Weighted clusters for the spin-1/2 XY model on the square-kagome lattice, J = (−0.5, −1), Δ = 0

Spins 1/2 sit on the infinite square-kagome lattice (corner-sharing triangles around squares and octagons). Its 2D cell has six sites (A1, A2, B1 to B4), and B2(0,1) is B2 shifted by (0,1) cells. Each cell's twelve bonds form two symmetry classes:
class 1, J₁ = −0.5: A1–B1, A1–B2(0,1), A1–B3, A1–B4(0,1), A2–B1(−1,0), A2–B2(−1,0), A2–B3, A2–B4 (making a connected net)
class 2, J₂ = −1: B1–B2, B1–B3, B2–B4, B3–B4 (making squares)
H = Σ J (SˣᵢSˣⱼ + SʸᵢSʸⱼ + Δ SᶻᵢSᶻⱼ) counts each bond once, with Δ = 0 and ħ = 1. Bound the ground-state energy per site, e.

Bounds are rounded outwards (lower ones down, upper ones up), and a tiny safety margin can shift even round values. Unless stated otherwise, gaps and percentages come from the printed numbers.

Let t₁, t₂ be the means of ⟨SˣSˣ + SʸSʸ⟩ over each class and z₁, z₂ those of ⟨SᶻSᶻ⟩ over each class. Then e = −(2/3)t₁ − (2/3)t₂. One bond splits by its total Sᶻ, with levels −0.25, 0.25, 0 in class 1; −0.5, 0.5, 0 in class 2. Term by term, e ≥ −(4/3) × 0.25 − (2/3) × 0.5 > −0.6667.

Any state bounds e from above. These repeat a unit along the given cell vectors, perhaps with commuting or disjoint gates on top, so that interval arithmetic can evaluate them on the infinite lattice.
optimized unit | repeated by | e ≤
six unentangled spins | (1,0) (0,1) | −0.3333
six spins with 12 commuting gates exp(−iθSᶻSᶻ), one a bond, in local axes | (1,0) (0,1) | −0.3666
one 14-site and one 10-site cluster | (2,0) (0,2) | −0.3668
one 12-site cluster joined by three 3-site gates | (1,1) (1,−1) | −0.3727

For Anderson's cluster bound, spread one cell's total couplings, −4 for t₁, −4 for t₂, 0 for z₁ and 0 for z₂, over the matching terms in a cluster, to make an operator W. Averaged over its symmetry copies, ⟨W⟩ = 6e in the ground state, so e ≥ λ/6 for its lowest eigenvalue λ. The weights can be tuned, and other terms added with weights that cancel over equivalent places, since neither changes that average. These are six of 50 clusters tried with tuned weights, each the best trade-off of bound and simplicity in its size range, except IV, picked as a weaker contrast:
I, B1 with its four neighbours: B1, B2, B3, A1, A2(1,0)
II, a triangle with four of its six neighbours: A1, B1, B3, B2, B4, A2, A2(1,0)
III, a triangle with its six neighbours: A1, B1, B3, B2, B4, A2, A2(1,0), B2(0,1), B4(0,1)
IV, A1 with its four neighbours and four further sites: A1, B1, B3, B2(0,1), B4(0,1), B2, B4, B1(0,1), B3(0,1)
V, a triangle with its six neighbours and three further sites: A1, B1, B3, B2, B4, A1(0,−1), A2, A2(1,0), B2(0,1), B4(0,1), B1(0,−1), B3(0,−1)
VI, a triangle with its six neighbours and five further sites: A1, B1, B3, B2, B4, A1(0,−1), A2, A2(1,0), B2(0,1), B4(0,1), B1(0,1), B3(0,1), A2(0,1), A2(1,1)

The table has certified lower bounds on e, with the number of free weights in brackets. The gap is from a row's best bound to the best trial state's energy, relative to that energy's magnitude, 0.3727.
cluster | sites | bonds by class | equal weights | tuned weights | added pair terms | added four-site terms | gap | seconds
I | 5 | 4+2 | −0.4167 | −0.4064 (2) | none free | none free | 9.0% | <0.1
II | 7 | 6+4 | −0.3976 | −0.3940 (8) | −0.3940 (12) | −0.3940 (93) | 5.7% | 0.7
III | 9 | 8+5 | −0.4020 | −0.3884 (12) | −0.3882 (16) | not run | 4.2% | 0.5
IV | 9 | 4+8 | −0.3996 | −0.3931 (4) | none free | −0.3931 (7) | 5.5% | 0.6
V | 12 | 12+6 | −0.4060 | −0.3851 (8) | −0.3848 (12) | not run | 3.2% | 2
VI | 14 | 14+8 | −0.3901 | −0.3827 (22) | −0.3819 (56) | not run | 2.5% | 30
On VI, tuned weights close 43% of the gap from −0.3901 and added pair terms 4.6%.

Number the sites of V from 1 to 12. Each row's terms share its weight evenly.
for | terms | equal weight | mean in a ground state of that W | tuned weight
t₁ | 1–2, 1–3, 4–6, 5–6 | −4/3 | 0.269 | −2.63
t₁ | 1–9, 1–10, 6–11, 6–12 | −4/3 | 0.246 | −0.8
t₁ | 2–8, 3–7, 4–8, 5–7 | −4/3 | 0.297 | −0.57
t₂ | 2–3, 4–5 | −4/3 | 0.295 | −2.61
t₂ | 2–4, 3–5 | −4/3 | 0.295 | −1.56
t₂ | 9–10, 11–12 | −4/3 | 0.424 | 0.17
z₁ | 1–2, 1–3, 4–6, 5–6 | 0 | −0.040 | −1.17
z₁ | 1–9, 1–10, 6–11, 6–12 | 0 | −0.034 | −0.2
z₁ | 2–8, 3–7, 4–8, 5–7 | 0 | −0.052 | 1.37
z₂ | 2–3, 4–5 | 0 | −0.058 | −0.92
z₂ | 2–4, 3–5 | 0 | −0.057 | 0.74
z₂ | 9–10, 11–12 | 0 | −0.174 | 0.18
Equal weights let t₂ be 0.295 on 2–3 but 0.424 on the equivalent 9–10. Tuning gives these two terms the weights −1.3 and 0.085, and both means become 0.301 in a mixture of the tuned W's lowest states. For total Sᶻ = 0, 1, 2, 3, 4, W's lowest levels are −2.3103, −2.2950, −2.2438, −2.1296, −1.8632, and no other sector goes below the least of them. With these rounded weights, interval Cholesky factorization proves W ≥ −2.3103, so e ≥ −0.3851.

That optimum still tells apart operators that the lattice makes equivalent. Added terms equalize the sets (a) and (b) in turn, each the best of up to four tried, using two of the four further free weights.
set | added terms | mean just before its turn | weight
(a) | Sᶻ₁Sᶻ₄, Sᶻ₁Sᶻ₅, Sᶻ₂Sᶻ₆, Sᶻ₃Sᶻ₆ | −0.010 | −0.9521
(a) | Sᶻ₂Sᶻ₇, Sᶻ₄Sᶻ₇, Sᶻ₃Sᶻ₈, Sᶻ₅Sᶻ₈ | −0.008 | 0.9521
(b) | Sᶻ₁Sᶻ₆ | −0.016 | −0.0915
(b) | Sᶻ₇Sᶻ₈ | −0.007 | 0.0915
The twelve earlier weights are now −3.2981, −0.6896, −0.0123, −0.3775, −3.7691, 0.1466, −1.6097, 0.0533, 1.5564, 2.0275, −2.2021, 0.1746. With this rounding, W ≥ −2.3092, so e ≥ −0.3849, a gain of 0.0002. With unrounded weights, the two steps bring 46% and 54% of the gain. The table's −0.3848 comes from a separate certificate, with all twelve free weights tuned to seven decimals.

The best lower bound is the table's entry for VI with added pair terms, whose certificate isn't printed. So −0.3819 ≤ e ≤ −0.3727, which is 0.0394 to 0.0486 below the unentangled state's −0.3333. Quantum Monte Carlo on 864 sites at temperature 1/40 gives an uncertified −0.3751 ± 0.0001, 74% of the way from the lower bound to the upper.
uncertified mean | optimum of cluster VI | best trial state | difference × coefficient in e
t₁ | 0.2724 | 0.2594 | 0.0087
t₂ | 0.3004 | 0.2998 | 0.0004
z₁ | −0.0378 | −0.0327 | 0.0000
z₂ | −0.0615 | −0.0614 | 0.0000
The last column adds up to 0.0091, which differs from cluster VI's gap of 0.0092 owing to rounding.

Retuning cluster V, without added terms, at other values of Δ gives these bounds, beside its uncertified means:
Δ | e ≥ | t₁ | t₂ | z₁ | z₂
−0.6 | −0.4310 | 0.27 | 0.30 | −0.04 | −0.08
−0.4 | −0.4147 | 0.27 | 0.30 | −0.04 | −0.08
−0.2 | −0.3994 | 0.27 | 0.30 | −0.04 | −0.07
0.2 | −0.3720 | 0.28 | 0.30 | −0.04 | −0.06
0.4 | −0.3601 | 0.28 | 0.30 | −0.03 | −0.05
0.8 | −0.3405 | 0.28 | 0.28 | −0.03 | −0.03
Used as a trial state at another Δ, the original ground state has energy e + (−(2/3)z₁ − (2/3)z₂)(Δ), which can't be below that row's bound. Since e ≤ −0.3727, Δ = 0.8 gives (2/3)z₁ + (2/3)z₂ ≤ (−0.3405 + 0.3727)/(−0.8) ≤ −0.040 and Δ = −0.6 gives (2/3)z₁ + (2/3)z₂ ≥ (−0.4310 + 0.3727)/0.6 ≥ −0.098.